Quantum Max Cut on a graph with 13 vertices and 22 edges, with weights

On 13 qubits, hᵢⱼ = (1 − SWAPᵢⱼ)/2 projects on a singlet. Bound the top eigenvalue λ of Σ w hᵢⱼ over the 22 edges:
w = 2 on 1–2, 1–13, 2–3, 2–8, 3–4, 3–9, 4–13, 5–13, 6–13, 7–8, 7–13, 8–9, 9–10, 10–13, 11–13, 12–13
w = 1 on 1–12, 4–5, 5–6, 6–7, 10–11, 11–12

Bounds are rounded outwards (lower ones down, upper ones up). Percentages come from the printed bounds, and the share of λ that the matching achieves is rounded down.

Any state's score bounds λ from below. A maximum cut, {1,3,6,8,10,13} | {2,4,5,7,9,11,12}, misses 1–13, 4–5, 6–13, 10–13, 11–12, and scores 30/2 as a product state. Singlets on the matching 1–2, 3–4, 6–13, 7–8, 9–10, 11–12 leave 1/4 on the other edges, and score 11 + 27/4 = 17.75.

From above, a star of d edges has Σh ≤ (d+1)/2, so the positive parts of 2⟨h⟩ − 1 form a fractional matching. Its dual, yᵢ + yⱼ ≥ w with y = 3/2 on {2,3,8,9,13} and 1/2 on {1,4,5,6,7,10,11,12}, gives λ ≤ (38 + 11.5)/2 = 24.75.

Squares of Hermitian operators are nonnegative, and expand by h² = h and {hᵢⱼ, hᵢₖ} = (hᵢⱼ + hᵢₖ − hⱼₖ)/2. Images are under the 8 symmetries generated by (3 8)(4 7)(5 6) and (1 4)(2 3)(5 12)(6 11)(7 10)(8 9).
  (7 − 4(h₁,₂ + h₁,₁₃) − 3h₁,₁₂)² = 49 − 26(h₁,₂ + h₁,₁₃) − 21h₁,₁₂ − 6(h₂,₁₂ + h₁₂,₁₃) − 8h₂,₁₃, weight 2, 4 images
  (5 − 3h₁,₂ − 2(h₂,₃ + h₂,₈))² = 25 − 15h₁,₂ − 11(h₂,₃ + h₂,₈) − 3(h₁,₃ + h₁,₈) − 2h₃,₈, weight 8, 4 images
  (6 − 2(h₁,₁₃ + h₄,₁₃ + h₇,₁₃ + h₁₀,₁₃) − (h₅,₁₃ + h₆,₁₃ + h₁₁,₁₃ + h₁₂,₁₃))² ≤ 36 − 10(h₁,₁₃ + h₄,₁₃ + h₇,₁₃ + h₁₀,₁₃) − 5.5(h₅,₁₃ + h₆,₁₃ + h₁₁,₁₃ + h₁₂,₁₃) − (h₁,₁₂ + h₄,₅ + h₆,₇ + h₁₀,₁₁) − 0.5(h₅,₆ + h₁₁,₁₂) (non-edges dropped), weight 9
  (3 − 2(h₁,₁₂ + h₁,₁₃ + h₁₂,₁₃))² = 9 − 6(h₁,₁₂ + h₁,₁₃ + h₁₂,₁₃), weight 6, 4 images
  (3 − 2(h₅,₆ + h₅,₁₃ + h₆,₁₃))² = 9 − 6(h₅,₆ + h₅,₁₃ + h₆,₁₃), weight 13, 2 images
The weighted sum is ≥ 0, with constant 4×2×49 + 4×8×25 + 9×36 + 4×6×9 + 2×13×9 = 1966. Dropping non-edges, each coefficient of −h should reach 88w:
  1–2, 3–4, 7–8, 9–10: 2×26 + 8×15 = 172, short by 4 each
  1–12, 4–5, 6–7, 10–11: 2×21 + 9×1 + 6×6 = 87, short by 1 each
  1–13, 4–13, 7–13, 10–13: 2×26 + 9×10 + 6×6 = 178
  2–3, 2–8, 3–9, 8–9: 2×8×11 = 176
  5–6, 11–12: 9×0.5 + 13×6 = 82.5, short by 5.5 each
  5–13, 6–13, 11–13, 12–13: 2×6 + 9×5.5 + 6×6 + 13×6 = 175.5, short by 0.5 each
Since h ≤ 1, λ ≤ (1966 + 33)/88 < 22.7160.

Diagonalization certifies 19.6793 ≤ λ ≤ 19.6794. Measured from the lower end, the stars are 26% off and these squares 15%. At level k of a hierarchy, a semidefinite program finds the best sum of squares of degree-k polynomials in Paulis or swaps:
  Pauli level 1 (18 moments): λ ≤ 27.8968, 42% off
  swap level 1 (348 moments, 0.1 s): λ ≤ 20.5898, 4.6% off
  Pauli level 2 (348 moments, 0.3 s): λ ≤ 20.1317, 2.3% off
  swap level 1 plus products of two edges (1534 moments, 4 s): λ ≤ 19.7735, 0.48% off

Uncertified ⟨h⟩ at swap level 1 (in brackets, one of several top eigenstates, symmetrized), for one edge of each symmetry class: 0.74 (0.75) on 1–2, 0.54 (0.50) on 1–12, 0.45 (0.36) on 1–13, 0.56 (0.54) on 2–3, 0.72 (0.54) on 5–6, 0.36 (0.43) on 5–13.

Total spin 13/2 scores 0. For each lower total spin S, the top eigenvalue, and its bound from swap level 1 with ⟨hS²⟩ = S(S+1)⟨h⟩ imposed:
  S = 11/2, irrep [12,1], dimension 13 − 1 = 12: x/2 ≈ 9.072, where x³ − 26x² + 154x − 208 = 0; bound 9.073
  S = 9/2, irrep [11,2], dimension 78 − 13 = 65: 14.247; bound 14.310
  S = 7/2, irrep [10,3], dimension 286 − 78 = 208: 17.596; bound 17.761
  S = 5/2, irrep [9,4], dimension 715 − 286 = 429: 18.734; bound 19.414
  S = 3/2, irrep [8,5], dimension 1287 − 715 = 572: 19.414; bound 20.321
  S = 1/2, irrep [7,6], dimension 1716 − 1287 = 429: 19.679; bound 20.588
Only S = 1/2 and 3/2 have bounds reaching λ.

By the printed squares alone, the matching achieves 17.75/22.7160 ≥ 78.1% of λ.